Ground-state bootstrap of three capacitively coupled Josephson junctions

Superconducting islands 1, 2 and 3 and the ground, 0, are joined by the junctions 1–0, 2–3 (area 0.5) and 3–0. A junction of the default area, 1, has capacitance C and Josephson energy 1, in units of e²/2C. A further capacitance C joins each of 1–2 and 2–3. H = 4nᵀc⁻¹n + V, where c is the capacitance matrix in units of C, nⱼ = −i ∂/∂φⱼ counts Cooper pairs, with no cut-off, and
  V = −cos φ₁ − cos φ₃ − 0.5 cos(φ₂ − φ₃).
Bound the ground energy E₀ on both sides.

Bounds, including derived ones, are rounded outwards (lower ones down, upper ones up). Gaps and growth factors come from the printed numbers.

Here c = [2, −1, 0; −1, 2.5, −1.5; 0, −1.5, 2.5], so the charging energy is (32n₁² + 40n₁n₂ + 24n₁n₃ + 40n₂² + 48n₂n₃ + 32n₃²)/11. The ground state is invariant under (φ₁, φ₂, φ₃) → (−φ₁, −φ₂, −φ₃). For an angle θ, write i[H, θ] = 2κm with [θ, m] = i, and V′ = i[m, V]. The stationarity of m sin tθ is the recursion 2κt⟨m cos tθ m⟩ = ⟨V′ sin tθ⟩ − ½κt³⟨cos tθ⟩. For instance, at t = 1:
  θ = φ₁: κ = 32/11, m = n₁ + 0.625n₂ + 0.375n₃, V′ = sin φ₁ + 0.375 sin φ₃ + 0.125 sin(φ₂ − φ₃)
    ⟨m cos θ m⟩ = (88 − 256⟨cos φ₁⟩ − 88⟨cos 2φ₁⟩ − 33⟨cos(φ₁ + φ₃)⟩ + 33⟨cos(φ₁ − φ₃)⟩ − 11⟨cos(φ₁ + φ₂ − φ₃)⟩ + 11⟨cos(φ₁ − φ₂ + φ₃)⟩)/1024
  θ = φ₂ − φ₃: κ = 24/11, m = (n₁ + 2n₂ − n₃)/3, V′ = (2 sin φ₁ − 2 sin φ₃ + 3 sin(φ₂ − φ₃))/6
    ⟨m cos θ m⟩ = (33 + 22⟨cos φ₂⟩ − 144⟨cos(φ₂ − φ₃)⟩ − 22⟨cos(φ₁ + φ₂ − φ₃)⟩ + 22⟨cos(φ₁ − φ₂ + φ₃)⟩ − 22⟨cos(φ₂ − 2φ₃)⟩ − 33⟨cos(2φ₂ − 2φ₃)⟩)/576
  θ = φ₃: κ = 32/11, m = 0.375n₁ + 0.75n₂ + n₃, V′ = 0.375 sin φ₁ + sin φ₃ − 0.125 sin(φ₂ − φ₃)
    ⟨m cos θ m⟩ = (88 + 11⟨cos φ₂⟩ − 256⟨cos φ₃⟩ − 33⟨cos(φ₁ + φ₃)⟩ + 33⟨cos(φ₁ − φ₃)⟩ − 88⟨cos 2φ₃⟩ − 11⟨cos(φ₂ − 2φ₃)⟩)/1024

For a real periodic F, H is the local energy ε = (H exp F)/exp F plus a positive form in the operators ∂ⱼ − ∂ⱼF. Take
  F = 0.25 cos φ₁ + 0.25 cos φ₃ + 0.2 cos(φ₂ − φ₃)
  ∂₁F = −0.25 sin φ₁
  ∂₂F = −0.2 sin(φ₂ − φ₃)
  ∂₃F = −0.25 sin φ₃ + 0.2 sin(φ₂ − φ₃)
  ε = (−248 − 300 cos φ₁ − 40 cos φ₂ − 300 cos φ₃ + 100 cos 2φ₁ + 75 cos(φ₁ + φ₃) − 75 cos(φ₁ − φ₃) − 70 cos(φ₂ − φ₃) + 100 cos 2φ₃ + 40 cos(φ₁ + φ₂ − φ₃) − 40 cos(φ₁ − φ₂ + φ₃) + 40 cos(φ₂ − 2φ₃) + 48 cos(2φ₂ − 2φ₃))/1100
A sum of squares proves ε ≥ −0.76, so E₀ ≥ −0.76. With more harmonics,
  F = 0.32 cos φ₁ + 0.32 cos φ₃ − 0.01 cos 2φ₁ − 0.01 cos(φ₁ + φ₃) + 0.02 cos(φ₁ − φ₃) + 0.18 cos(φ₂ − φ₃) − 0.01 cos 2φ₃
  ε = (−9227 − 1356 cos φ₁ − 1152 cos φ₂ − 1356 cos φ₃ + 896 cos 2φ₁ + 912 cos(φ₁ + φ₃) − 1116 cos(φ₁ − φ₃) − 144 cos(φ₁ − φ₂) + 72 cos(φ₂ + φ₃) − 2950 cos(φ₂ − φ₃) + 896 cos 2φ₃ − 512 cos 3φ₁ − 544 cos(2φ₁ + φ₃) + 512 cos(2φ₁ − φ₃) + 1152 cos(φ₁ + φ₂ − φ₃) − 544 cos(φ₁ + 2φ₃) + 512 cos(φ₁ − 2φ₃) − 1152 cos(φ₁ − φ₂ + φ₃) + 1152 cos(φ₂ − 2φ₃) − 512 cos 3φ₃ + 16 cos 4φ₁ + 22 cos(3φ₁ + φ₃) − 20 cos(3φ₁ − φ₃) − 72 cos(2φ₁ + φ₂ − φ₃) + 23 cos(2φ₁ + 2φ₃) + 8 cos(2φ₁ − 2φ₃) + 72 cos(2φ₁ − φ₂ + φ₃) + 144 cos(φ₁ + φ₂ − 2φ₃) + 22 cos(φ₁ + 3φ₃) − 20 cos(φ₁ − 3φ₃) + 972 cos(2φ₂ − 2φ₃) − 72 cos(φ₂ − 3φ₃) + 16 cos 4φ₃)/27500
Now ε ≥ −0.59, so E₀ ≥ −0.59.

At level L, an operator O combines products of up to L of V's exponentials, and of up to L − 1 with one nⱼ. Every state has ⟨O†O⟩ ≥ 0, and the ground state is stationary and has ⟨O†[H, O]⟩ ≥ 0 too. The least and greatest ⟨H⟩ that they allow bound E₀, by exactly checked semidefinite duals. The gap is from the lower bound to the best trial energy, relative to the energy gained from V, −E₀ ≈ 0.387.

L | operators | lower, from ⟨O†O⟩ alone | lower | upper | gap | seconds
1 | 10 | −0.659 | −0.451 | none | 0.16 | 0.08
2 | 46 | −0.3965 | −0.3889 | 1.947 | 0.0039 | 2

Trial states give E₀ ≤ −0.331 (a product state) and E₀ ≤ −0.3874 (all |nⱼ| ≤ 9). The bootstrap's upper bound can't pass about 0.19, the ground energy with n shifted by (0.5, 0.5, 0), whose commutators are the same. With constraints left out at level 2:

restriction | lower | distance from the best trial energy grows by
no exponential multiplies an nⱼ | −0.398 | ×7.1
only multiples of one term's angle | −0.3921 | ×3.1
⟨O†[H, O]⟩ ≥ 0 only at level 1, stationarity kept | −0.3951 | ×5.1
no product of two exponentials | −0.404 | ×11
no new operator uses φ₂ − φ₃ | −0.398 | ×7.1

The constraints bound other means too. The last two columns are uncertified.

mean of | certified at level 2, with ⟨H⟩ ≤ the trial energy | an optimum of ⟨O†O⟩ ≥ 0 at level 1 | product state
cos φ₁ | [0.308, 0.334] | 0.46 | 0.31
cos(φ₂ − φ₃) | [0.217, 0.238] | 0.38 | 0.014
cos φ₃ | [0.308, 0.334] | 0.46 | 0.32
n₁² | [0.0509, 0.0604] | 0.071 | 0.051
n₁n₂ | [−0.0028, −0.0006] | −0.012 | 0 within 10⁻⁴
n₃² | [0.0745, 0.0845] | 0.093 | 0.053

O = 0.1 sin φ₁ − 0.1 sin φ₃ − sin(φ₂ − φ₃) has zero mean, ⟨O[H, O]⟩ ≤ 1.127 and ⟨O²⟩ ≥ 0.49, so E₁ − E₀ ≤ 2.300 (diagonalization gives 2.079).